Choosing N-representability conditions beyond P, Q and G: the valence electrons of CrH₂⁺ with its Cr–H3 bond stretched to 3.70 Å

CrH₂⁺, bent to 120°, with its Cr–H3 bond stretched from 1.65 to 3.70 Å. It lies in the xy plane. Bond lengths in Å: Cr–H2 1.65. We keep 7 electrons in 8 localized ROHF/def2-SVP orbitals of the quartet, and freeze the other 18. Filled in the mean field: 1 = d(Cr), 2 = σ(Cr–H2). Half filled: 3 = dx²−y²(Cr), 4 = d′(Cr), 5 = s(H3). Empty: 6 = sd(Cr), 7 = d′′(Cr), 8 = σ*(Cr–H2).

H = Σ h_pq E_pq + ½ Σ (pq|rs)(E_pq E_rs − δ_qr E_ps), where E_pq = a_p†a_q + b_p†b_q, and a and b annihilate up and down electrons. Our bounds are for this finite model, defined by these rounded integrals, with h_pq = h_qp, (pq|rs) = (qp|rs) = (rs|pq) and all others zero. Repulsion integrals under 5 were replaced by their mean field. All energies are in millihartree.
h11 = −3812, h22 = −2742, h33 = −3861, h44 = −3856, h55 = −1476, h66 = −3063, h77 = −3733, h88 = −2631, h14 = 11, h23 = −12, h25 = 5, h26 = 392, h28 = −260, h35 = −14, h36 = 2, h37 = 10, h38 = 8, h56 = −50, h57 = 20, h58 = −34, h67 = 5, h68 = 719
(11|11) = 781, (11|22) = 360, (11|33) = 729, (11|44) = 731, (11|55) = 145, (11|66) = 537, (11|77) = 726, (11|88) = 446, (22|22) = 521, (22|33) = 379, (22|44) = 378, (22|55) = 120, (22|66) = 320, (22|77) = 355, (22|88) = 382, (33|33) = 805, (33|44) = 744, (33|55) = 145, (33|66) = 553, (33|77) = 710, (33|88) = 464, (44|44) = 804, (44|55) = 143, (44|66) = 551, (44|77) = 711, (44|88) = 463, (55|55) = 620, (55|66) = 146, (55|77) = 145, (55|88) = 142, (66|66) = 448, (66|77) = 526, (66|88) = 375, (77|77) = 738, (77|88) = 436, (88|88) = 390
(13|13) = 31, (14|14) = 31, (16|16) = 24, (17|17) = 16, (18|18) = 13, (23|23) = 8, (24|24) = 8, (26|26) = 23, (28|28) = 98, (34|34) = 30, (36|36) = 13, (37|37) = 30, (38|38) = 11, (46|46) = 14, (47|47) = 29, (48|48) = 11, (67|67) = 25, (68|68) = 73, (78|78) = 12
(11|26) = −83, (11|28) = 89, (11|35) = 5, (11|38) = −5, (11|56) = 10, (11|57) = −5, (11|58) = 5, (11|68) = −167, (22|14) = −5, (22|25) = −7, (22|26) = −40, (22|28) = −101, (22|56) = 6, (22|58) = 7, (22|68) = −53, (33|23) = 5, (33|26) = −94, (33|28) = 92, (33|35) = 6, (33|56) = 10, (33|57) = −5, (33|58) = 5, (33|67) = −15, (33|68) = −182, (33|78) = 5, (44|23) = 7, (44|26) = −93, (44|28) = 92, (44|35) = 5, (44|37) = −8, (44|56) = 10, (44|57) = −5, (44|58) = 5, (44|67) = 10, (44|68) = −181, (44|78) = −9, (55|28) = 12, (55|56) = −26, (55|57) = 8, (55|58) = −29, (66|26) = −59, (66|28) = 62, (66|56) = 8, (66|58) = 5, (66|68) = −117, (77|26) = −78, (77|28) = 85, (77|35) = 5, (77|56) = 10, (77|57) = −5, (77|58) = 5, (77|68) = −158, (88|14) = −5, (88|26) = −52, (88|28) = −9, (88|56) = 7, (88|58) = 6, (88|68) = −86
(12|18) = 6, (13|24) = 5, (13|46) = −6, (13|47) = 12, (13|48) = 6, (14|37) = −12, (16|18) = −11, (16|34) = 12, (18|34) = −7, (23|37) = −5, (23|38) = 6, (24|47) = 5, (24|48) = 6, (26|28) = −11, (26|68) = 37, (27|78) = 6, (28|68) = −34, (36|38) = −7, (37|38) = −6, (46|48) = −7, (47|48) = 5, (67|78) = −10

How cheaply can we bound the energy E of the lowest quartet to within 0.7? The variational 2-RDM (two-electron reduced density matrix) lower bound, or bootstrap, is a semidefinite program. Its unknowns are the one- and two-body moments (expectation values), and it minimizes ⟨H⟩ under conditions that the true state meets. The moments that it finds, the minimizer, need not be those of any state. They can be taken real, and averaged over spin rotations and the changes of orbitals' signs that leave H unchanged. For an open shell, averaging over rotations makes the program smaller but the bound weaker. We start with the sum rules ⟨N⟩ = 7, ⟨E_pq N⟩ = 7⟨E_pq⟩ and ⟨S²⟩ = 15/4, and with ⟨O†O⟩ ≥ 0 for every O that removes two electrons (the P condition), adds two (Q) or moves one (G). At each step we try further conditions, going on to larger ones, up to a limit, if none gains much. We shortlist them by their results, and from that list keep the cheapest that meets the target, or else the cheapest that gains at least two thirds as much as the best.

For orbital 1, say, α1 = a1†a1, β1 = b1†b1, α1′ = 1 − α1, n1 = E11, q1 = n1 − 1, S1 is its spin, and z1, s1 and d1 project on zero, single and double occupation. A configuration lists the number of electrons in each orbital. The upper bound comes from a trial state, here the lowest quartet eigenvector, at −13789.65. Its main configurations, with their weights rounded down, are 12111010 94.5%, 10111012 1.8%, 11111011 1.5%, 11111110 1.5%, 10111111 0.22%, 12111100 0.12%. Numbers are computed in floating point unless they are called proved. Proved bounds are rounded outwards. Unproved energies and gains can be off by 1 in their last digit, as we round them so that they add up. Working uses the printed numbers, an expectation value given without working uses the unrounded moments, and a 0 may be a small number rounded.

Step 1. P, Q and G give −13804.98, which leaves a gap of 15.33. We show a few of the moments, rounded, in units of 10⁻³. We mostly pick ones that differ a lot from the trial state's, or that a test below depends on.
moment | meaning | trial state | minimizer
n6 | electrons in sd(Cr) | 20 | 403
q7 | excess electrons in d′′(Cr) | −2 | −113
q1q7 | excess electrons in d(Cr) times excess electrons in d′′(Cr) | 0 | −62
S1·S2 | spin correlation of d(Cr) and σ(Cr–H2) | −9 | −92
S1·S5 | spin correlation of d(Cr) and s(H3) | −372 | −89
S2·S6 | spin correlation of σ(Cr–H2) and sd(Cr) | −9 | −78
E82 | an electron from σ(Cr–H2) to σ*(Cr–H2) | 65 | 79
Against the trial state, the minimizer changes the terms of H that move no electrons by +69.8. Among the others, it saves most on moving an electron from σ(Cr–H2) to σ*(Cr–H2) (−25.8), then an electron from sd(Cr) to σ*(Cr–H2) (−24.9), then an electron from σ(Cr–H2) to sd(Cr) (−8.0).

Erdahl's T1 condition is ⟨O†O + OO†⟩ ≥ 0 for any sum O of products of three annihilators. The three-body terms cancel. T2 is like T1, but for products of a creator followed by two annihilators. The negative eigenvalues of the whole T1 matrix, over spin orbitals, add up to −1935 in those units, with most weight on products of the orbitals 256 (7%), 135 (5%), 236 (5%) and 278 (5%). Those of T2 add up to −8414, led by 5†35 (2%), 2†27 (2%), 2†12 (2%) and 2†25 (2%).

To find the numbered tests, we scan thousands of simple inequalities at the minimizer, and pick a few that it breaks, favouring short ones with a large estimated gain. For contrast, we sometimes add one that it meets.

(1) The spin of σ(Cr–H2) can't pair fully with d(Cr), sd(Cr) and d′′(Cr) at once. They have spin j ≤ 3/2, and its product with a spin ½ is at least −(j + 1)/2. So S2·(S1 + S6 + S7) ≥ −(5/4) s2.
⟨(5/4) s2 + S1·S2 + S2·S6 + S2·S7⟩ = (5/4)(105) + (−92) + (−78) + (−73) ≈ −112, which is impossible. The trial state gives 10.1.

(2) X = −q1 − q7, or 2 less the electrons in d(Cr) and d′′(Cr), takes integer values, so X² ≥ X.
⟨X⟩ = ⟨−q1 − q7⟩ = −(−69) − (−113) = 182
⟨X²⟩ = ⟨2 − s1 − s7 + 2 q1q7⟩ = 2000 − 925 − 883 + 2(−62) = 68
⟨½X(X − 1)⟩ = ½(68) − ½(182) = −57, which is impossible. The trial state gives 0.

(3) Let T = S3 + S5 + S7, the spin of dx²−y²(Cr), s(H3) and d′′(Cr), and X = s3 + s5 + s7 − 2. If all are singly occupied, X = 1 and a spin is left over, so T² ≥ ¾. Otherwise X ≤ 0. So T² ≥ ¾X.
⟨T² − ¾X⟩ = ⟨3/2 + 2 S3·S5 + 2 S3·S7 + 2 S5·S7⟩ = 1500 + 2(−479) + 2(200) + 2(−400) = 142, so it holds. The trial state gives 500.

T2′ extends T2 by letting each of its two squares add its own single annihilators, on any of the same orbitals, to O. Braces limit O to some orbitals. Three sets in braces give the orbitals for each of O's three factors. Doublet or quartet limits O to that spin.
A condition's cost is its number of Lagrange multipliers: one for an equation or inequality, and r(r + 1)/2 for each spin block with r rows, which makes 6304 for P, Q and G. Its least eigenvalue is that of its matrix at the current minimizer, in the moments' units, with a row for each distinct product of operators. Its gain is the rise in the bound when we add it and solve again.
To search for good orbitals for a type of condition, we estimate the gains of many choices, solve with up to three of the most promising, and list the best. Other candidates may just take the orbitals of a numbered test. In all we solve with 12 conditions, and list 7.
condition | cost | least eigenvalue | gain
(1) alone | 1 | – | 0.15
(2) for every choice of orbitals | 28 | – | 1.00
T2′ on {2,6} | 81 | −8.2 | 0.05
T1 on {2,3,6,8} | 220 | −35 | 3.93
quartet T2 on {2,5,6,8} | 300 | −17 | 0.50
T2 on {5,6,7} | 423 | −22 | 0.29
T1 on {2,6}{2,5,6,8}{3,5,6,8} | 510 | −38 | 5.60
We keep T1 on {2,3,6,8}, and the gap falls to 11.40.

Step 2. The unit is now 10⁻⁴.
moment | meaning | trial state | minimizer
n6 | electrons in sd(Cr) | 196 | 3601
q1q7 | excess electrons in d(Cr) times excess electrons in d′′(Cr) | 0 | −682
S1·S5 | spin correlation of d(Cr) and s(H3) | −3718 | −866
E86 | an electron from sd(Cr) to σ*(Cr–H2) | −213 | −1040
E62q5 | an electron from σ(Cr–H2) to sd(Cr), times excess electrons in s(H3) | −4 | −263

The negative eigenvalues of T1 add up to −16088, led by 278 (7%), 256 (7%), 135 (7%) and 258 (5%). Those of T2 add up to −68816, led by 2†27 (3%), 2†12 (2%), 5†35 (2%) and 2†25 (2%).

(4) This tests the amplitude for moving an electron from σ(Cr–H2) to sd(Cr) with the T1 operators u = a2a5b5 and v = a5b5a6, writing (u,v) for ⟨u†v + vu†⟩.
(u,u) = ⟨α2α5β5 + α2′α5′β5′⟩ = ⟨α2′ − α2′α5 − α2′β5 + α5β5⟩ = 849 − 481 − 426 + 78 = 20
(v,v) = ⟨α5β5α6 + α5′β5′α6′⟩ = ⟨1 − α5 − β5 − α6 + α5β5 + α5α6 + β5α6⟩ = 10000 − 5002 − 5002 − 1801 + 78 + 474 + 1286 = 33
(u,v) = ⟨−a6†a2 + a6†a2α5 + a6†a2β5⟩ = −(−806) + (−408) + (−530) = −132
For O = u + v, (O,O) = 20 + 33 + 2(−132) = −211, which is impossible. The trial state gives 7.5.

(5) X = q5 − q1 − q7 takes integer values, so X² ≥ X.
⟨X⟩ = ⟨q5 − q1 − q7⟩ = 5 − (−585) − (−1099) = 1689
⟨X²⟩ = ⟨3 − s1 − s5 − s7 − 2 q1q5 + 2 q1q7 − 2 q5q7⟩ = 30000 − 9298 − 9849 − 8776 − 2(−90) + 2(−682) − 2(212) = 469
⟨½X(X − 1)⟩ = ½(469) − ½(1689) = −610, which is impossible. The trial state gives 11.2.

We can ask that a few orbitals have a positive reduced density matrix, with only the electron numbers and spins that the other orbitals can complete. Its higher moments are new unknowns, shared with any other condition on those orbitals. A density matrix has a row for each allowed state. Higher moments are chosen to make the least eigenvalue as large as possible, even where kept conditions share them.
We solve with 21 conditions, and list 12. From a long list like this one we also drop some at random, but never the best of all.
condition | cost | least eigenvalue | gain
T1 on {5}{5}{2,6} | 3 | −105 | 0.90
T1 on {2,5,6} | 37 | −123 | 0.95
density matrix of {2,5,6} | 104 | −9.1 | 1.03
T1 on {4}{2,4}{3,4,5,6,7,8} | 151 | −566 | 0.59
(5) for every choice of orbitals | 168 | – | 1.13
quartet T2 on {1,2,6,7} | 300 | −320 | 0.21
density matrices of {1,2,8}, {3,4,5} and {3,5,6} | 312 | −54 | 1.00
T1 on {2,6}{2,5,6,8}{3,5,6,8} | 510 | −222 | 1.73
T1 on {3,4,5,6,7} | 875 | −562 | 0.88
T1 on {4,5}{3,4,5,7}{2,3,4,5,6} | 925 | −574 | 2.09
T2′ on {2,3,6,7,8}†{5}{2,5,6,8} | 1248 | −557 | 2.08
doublet T1 on {4,5}{1,3,4,5}{2,3,4,6,7} | 1326 | −601 | 2.05
We keep T1 on {2,6}{2,5,6,8}{3,5,6,8}, and the gap falls to 9.67.

Step 3.
moment | meaning | trial state | minimizer
n6 | electrons in sd(Cr) | 196 | 3327
z2 | σ(Cr–H2) empty | 210 | 455
S1·S5 | spin correlation of d(Cr) and s(H3) | −3718 | −213
S2·S7 | spin correlation of σ(Cr–H2) and d′′(Cr) | −95 | −824
E86 | an electron from sd(Cr) to σ*(Cr–H2) | −213 | −939

The negative eigenvalues of T1 add up to −15746, led by 135 (9%), 157 (8%), 278 (7%) and 267 (5%). Those of T2 add up to −70323, led by 5†35 (2%), 2†27 (2%), 1†35 (2%) and 5†57 (2%).

(6) W = 2 S2·S7 + S1·S2 vanishes unless σ(Cr–H2) has an unpaired electron. If only orbital 7 has one too, W ≥ −3/2, and if only 1 has, W ≥ −¾. If both have, W is ¾ in the quartet and −¾ ± ½√3 in the doublets. So, rounding down, W ≥ −(13/8) s2.
⟨(13/8) s2 + 2 S2·S7 + S1·S2⟩ = (13/8)(650) + 2(−824) + (−814) ≈ −1406, which is impossible. The trial state gives 215.

We solve with 18 conditions, and list 12.
condition | cost | least eigenvalue | gain
(6) alone | 1 | – | 0.17
doublet T1 on {4}{2,3,4}{3,5,6,7,8} | 300 | −543 | 0.83
quartet T2 on {1,2,6,7} | 300 | −329 | 0.22
(6) for every choice of orbitals | 336 | – | 0.24
density matrices of {1,2,7}, {1,2,8}, {4,5,7} and {5,6,7} | 416 | −37 | 1.84
T2′ on {5,6,7} | 606 | −286 | 0.36
T1 on {4,5}{3,4,5,7}{2,3,4,5,6} | 925 | −544 | 0.89
T1 on {2,3}{4,5,7}{3,5,6,7,8} | 1456 | −461 | 1.17
density matrices of {2,5,6,8} and {3,4,5,7} | 1756 | −17 | 5.89
T1 on {2,3,5,6,7,8} | 2695 | −432 | 3.19
quartet T2 on {1,2,5,7,8}†{1,5,6,7,8}{2,5,6,7,8} | 2850 | −348 | 0.44
T1 on {2,3,4}{3,5,6,8}{4,5,7,8} | 3063 | −469 | 1.52
We keep the density matrices of {2,5,6,8} and {3,4,5,7}, and the gap falls to 3.78.

Step 4.
moment | meaning | trial state | minimizer
n6 | electrons in sd(Cr) | 196 | 1820
S1·S2 | spin correlation of d(Cr) and σ(Cr–H2) | −95 | −669
S1·S5 | spin correlation of d(Cr) and s(H3) | −3718 | −1205
S2·S7 | spin correlation of σ(Cr–H2) and d′′(Cr) | −95 | −531
E86 | an electron from sd(Cr) to σ*(Cr–H2) | −213 | −669
Against the trial state, the minimizer changes the terms of H that move no electrons by +28.7. Among the others, it saves most on moving an electron from sd(Cr) to σ*(Cr–H2) (−13.1), then an electron from σ(Cr–H2) to σ*(Cr–H2) (−6.2).

The negative eigenvalues of T1 add up to −8775, led by 157 (9%), 128 (8%), 135 (8%) and 278 (7%). Those of T2 add up to −36547, led by 2†12 (3%), 2†27 (3%), 1†45 (2%) and 5†17 (2%).

(7) While σ(Cr–H2) holds one electron, the other orbitals have spin 1 or 2, to make 3/2 in all. Then S2·S = ½(S² + S2² − (S − S2)²) is 5/4 or −¾. So S2·S ≥ −¾ s2.
⟨S2·S⟩ = ⟨¾ s2 + S1·S2 + S2·S3 + S2·S4 + S2·S5 + S2·S6 + S2·S7 + S2·S8⟩ = ¾(428) + (−669) + (−163) + 16 + 34 + (−123) + (−531) + (−34) = −1149
⟨¾ s2 + S2·S⟩ = ¾(428) + (−1149) = −828, which is impossible. The trial state gives 68.

We solve with 13 conditions, and list 8.
condition | cost | least eigenvalue | gain
(7) alone | 1 | – | 0.16
(7) for every choice of orbitals | 8 | – | 0.16
quartet T2 on {1,2,3,6,7} | 1275 | −296 | 0.13
doublet T1 on {1,4,8}{1,2,4,8}{3,4,5,6,7} | 2556 | −578 | 0.83
T1 on {2,3,5,6,7,8} | 2695 | −214 | 0.89
T2′ on {1,3,5,7} | 2928 | −753 | 0.61
T1 on {1,2,3,5,6,7,8} | 6958 | −420 | 1.40
T2 on {1,2,3,5,7}†{1,2,3,5}{1,3,5,7} | 7945 | −648 | 0.54
We keep T1 on {1,2,3,5,6,7,8}, and the gap falls to 2.38.

Step 5.
moment | meaning | trial state | minimizer
d8 | σ*(Cr–H2) doubly occupied | 184 | 222
n6 | electrons in sd(Cr) | 196 | 1339
S4·S8 | spin correlation of d′(Cr) and σ*(Cr–H2) | 21 | 117
S5·S6 | spin correlation of s(H3) and sd(Cr) | −46 | −598
E86 | an electron from sd(Cr) to σ*(Cr–H2) | −213 | −510

The negative eigenvalues of T1 add up to −2413, led by 115 (12%), 445 (12%), 157 (10%) and 248 (10%). Those of T2 add up to −15446, led by 5†45 (3%), 4†15 (3%), 1†45 (3%) and 4†11 (3%).

(8) The spin of d′(Cr) can couple to σ*(Cr–H2) only while that holds one electron, and S4·S8 is −¾ in a singlet and ¼ in a triplet. So S4·S8 ≤ ¼ s8.
⟨¼ s8 − S4·S8⟩ = ¼(326) − 117 = −35.5, which is impossible. The trial state gives 24.2.

We solve with 15 conditions, and list 12.
condition | cost | least eigenvalue | gain
density matrix of {4,8} | 15 | −18 | 0.01
(8) for every choice of orbitals | 56 | – | 0.01
density matrices of {1,3,5}, {1,3,8}, {2,4,8} and {4,6,8} | 416 | −7.6 | 0.27
density matrix of {3,6,7,8} | 878 | −1.9 | 0.46
quartet T2 on {2,5,6,7,8} | 1275 | −17 | 0.00
doublet T1 on {1,4}{1,2,4,7}{2,3,4,5,6,7,8} | 2211 | −357 | 0.26
T1 on {2,3,5,6,7,8} | 2695 | 0 | 0.00
doublet T1 | 14196 | −360 | 0.51
all of T1 | 15792 | −360 | 0.51
T2′ on {2,3,6,8}†{4,5,7,8}{1,3,4,5,6,7} | 17506 | −142 | 0.26
quartet T2 | 25200 | −196 | 0.03
T2′ on {1,2,3,4,6,7,8}†{3,5,7,8}{4,5,6,7,8} | 32112 | −306 | 0.68
The last addition has cut the gain of T1 on {2,3,5,6,7,8} from 0.89 to 0.00. We keep the density matrix of {3,6,7,8}, and the gap falls to 1.92.

Step 6.
moment | meaning | trial state | minimizer
n6 | electrons in sd(Cr) | 196 | 822
q7 | excess electrons in d′′(Cr) | −25 | −250
q1q7 | excess electrons in d(Cr) times excess electrons in d′′(Cr) | 0 | −110
S5·S6 | spin correlation of s(H3) and sd(Cr) | −46 | −345
E86 | an electron from sd(Cr) to σ*(Cr–H2) | −213 | −364

The negative eigenvalues of T1 add up to −1311, led by 248 (17%), 115 (8%), 157 (7%) and 445 (7%). Those of T2 add up to −7530, led by 2†24 (4%), 4†28 (3%), 5†55 (2%) and 4†15 (2%).

(9) X = α1 + β1 + α7 + β7 − α8 − 1 takes integer values, so X(X − 1) ≥ 0.
⟨½X(X − 1)⟩ = ⟨1 − α1 − β1 − α7 − β7 + 2 α8 + α1β1 + α1α7 + β1α7 + α1β7 + β1β7 − α1α8 − β1α8 + α7β7 − α7α8 − β7α8⟩ = 10000 − 4928 − 4928 − 4875 − 4875 + 2(346) + 10 + 3165 + 1583 + 1583 + 3165 − 192 − 164 + 8 − 162 − 147 = −65, which is impossible. The trial state gives 2.3.

condition | cost | least eigenvalue | gain
(9) alone | 1 | – | 0.03
T2 on {2,4,6,7,8} | 9150 | −143 | 0.27
all of T1 | 15792 | −130 | 0.47
quartet T2 | 25200 | −28 | 0.02
T2′ on {1,2,3,4,6,7,8}†{3,5,7,8}{4,5,6,7,8} | 32112 | −128 | 0.35
We keep all of T1, and the gap falls to 1.45.

Step 7.
moment | meaning | trial state | minimizer
n6 | electrons in sd(Cr) | 196 | 818
q4 | excess electrons in d′(Cr) | 0 | −167
S5·S6 | spin correlation of s(H3) and sd(Cr) | −46 | −367
E86 | an electron from sd(Cr) to σ*(Cr–H2) | −213 | −354
E86q4 | an electron from sd(Cr) to σ*(Cr–H2), times excess electrons in d′(Cr) | 0 | 119
Against the trial state, the minimizer changes the terms of H that move no electrons by +11.66. Among the others, it saves most on moving an electron from sd(Cr) to σ*(Cr–H2) (−4.81), then an electron from σ(Cr–H2) to σ*(Cr–H2) (−2.99).

The negative eigenvalues of T2 add up to −3078, led by 5†55 (2%), 1†28 (2%), 6†56 (2%) and 8†44 (2%).

(10) This tests the amplitude for moving an electron from sd(Cr) to σ*(Cr–H2) with the T2 operators u = b8†a4b4, v = b6†a4b4 and w = b7†a4b4.
(u,u) = ⟨α4β4β8′ + α4′β4′β8⟩ = ⟨β8 + α4β4 − α4β8 − β4β8⟩ = 339 + 1 − 150 − 166 = 24
(v,v) = ⟨α4β4β6′ + α4′β4′β6⟩ = ⟨β6 + α4β4 − α4β6 − β4β6⟩ = 409 + 1 − 107 − 190 = 113
(w,w) = ⟨α4β4β7′ + α4′β4′β7⟩ = ⟨β7 + α4β4 − α4β7 − β4β7⟩ = 4896 + 1 − 1607 − 3212 = 78
(u,v) = ⟨b8†b6 − b8†b6α4 − b8†b6β4⟩ = −177 − (−32) − (−86) = −59
(u,w) = ⟨b8†b7 − b8†b7α4 − b8†b7β4⟩ = 83 − 47 − 88 = −52
(v,w) = ⟨b6†b7 − b6†b7α4 − b6†b7β4⟩ = −187 − (−62) − (−124) = −1
For O = 2u + v + w, (O,O) = 4(24) + 113 + 78 + 4(−59) + 4(−52) + 2(−1) = −159, which is impossible. The trial state gives 0.

condition | cost | least eigenvalue | gain
T2 on {6,7,8}†{4}{4} | 6 | −28 | 0.02
T2 on {4,6,7,8} | 2380 | −28 | 0.02
T2′ on {1,2,3,6,7,8} | 30201 | −54 | 0.35
T2′ on {1,2,3,4,6,7,8}†{3,5,7,8}{4,5,6,7,8} | 32112 | −51 | 0.22
We keep T2′ on {1,2,3,6,7,8}, and the gap falls to 1.10.

Step 8.
moment | meaning | trial state | minimizer
n6 | electrons in sd(Cr) | 196 | 603
q7 | excess electrons in d′′(Cr) | −25 | −152
q1q7 | excess electrons in d(Cr) times excess electrons in d′′(Cr) | 0 | −75
S5·S6 | spin correlation of s(H3) and sd(Cr) | −46 | −262
E86 | an electron from sd(Cr) to σ*(Cr–H2) | −213 | −301

The negative eigenvalues of T2 add up to −1977, led by 5†55 (2%), 1†28 (2%), 7†57 (2%) and 7†55 (2%).

(11) X = −q1 − q3 − q7, or 3 less the electrons in d(Cr), dx²−y²(Cr) and d′′(Cr), takes integer values, so X² ≥ X.
⟨X⟩ = ⟨−q1 − q3 − q7⟩ = −(−95) − (−96) − (−152) = 343
⟨X²⟩ = ⟨3 − s1 − s3 − s7 + 2 q1q3 + 2 q1q7 + 2 q3q7⟩ = 30000 − 9893 − 9896 − 9843 + 2(−20) + 2(−75) + 2(38) = 254
⟨½X(X − 1)⟩ = ½(254) − ½(343) = −44.5, which is impossible. The trial state gives 2.2.

condition | cost | least eigenvalue | gain
(11) alone | 1 | – | 0.04
density matrix of {1,3,7} | 104 | −2.3 | 0.11
T2 on {1,3,4,6,7,8} | 27531 | −38 | 0.21
T2′ on {2,3,4,6,7,8} | 30201 | −20 | 0.14
We keep T2 on {1,3,4,6,7,8}, and the gap falls to 0.89.

We stop here, at our limit of eight steps.

These eight additions cost 83846, and fall short of the target. Leaving out each addition in turn would lose 0.00, 0.00, 1.79, 0.00, 0.03, 0.23, 0.21 and 0.21. For comparison, P, Q and G would leave 5.05 with all of T1 at a cost of 15792, or 0.61 with all of T2′ at a cost of 164856.

For the member of the multiplet with Sz = S, which S₊ annihilates, instead of the average over rotations, P, Q and G alone would cost 18200 and leave an energy gap of 6.96.

For the conditions that we kept, the Lagrange multipliers write H as a constant plus terms with nonnegative expectation values (a sum-of-squares certificate, too long to print). Rounding them and the trial state, checking in exact arithmetic and rounding the result outwards proves −13790.54 ≤ E ≤ −13789.64.
Evaluating the certificate in the trial state shows where the remaining gap is, rounded so as to add up: 0.10 in P, 0.25 in G, 0.14 in the density matrices of {2,5,6,8} and {3,4,5,7}, 0.03 in the density matrix of {3,6,7,8}, 0.21 in all of T1, 0.13 in T2′ on {1,2,3,6,7,8} and 0.03 in T2 on {1,3,4,6,7,8}. The other conditions have under 0.01 each.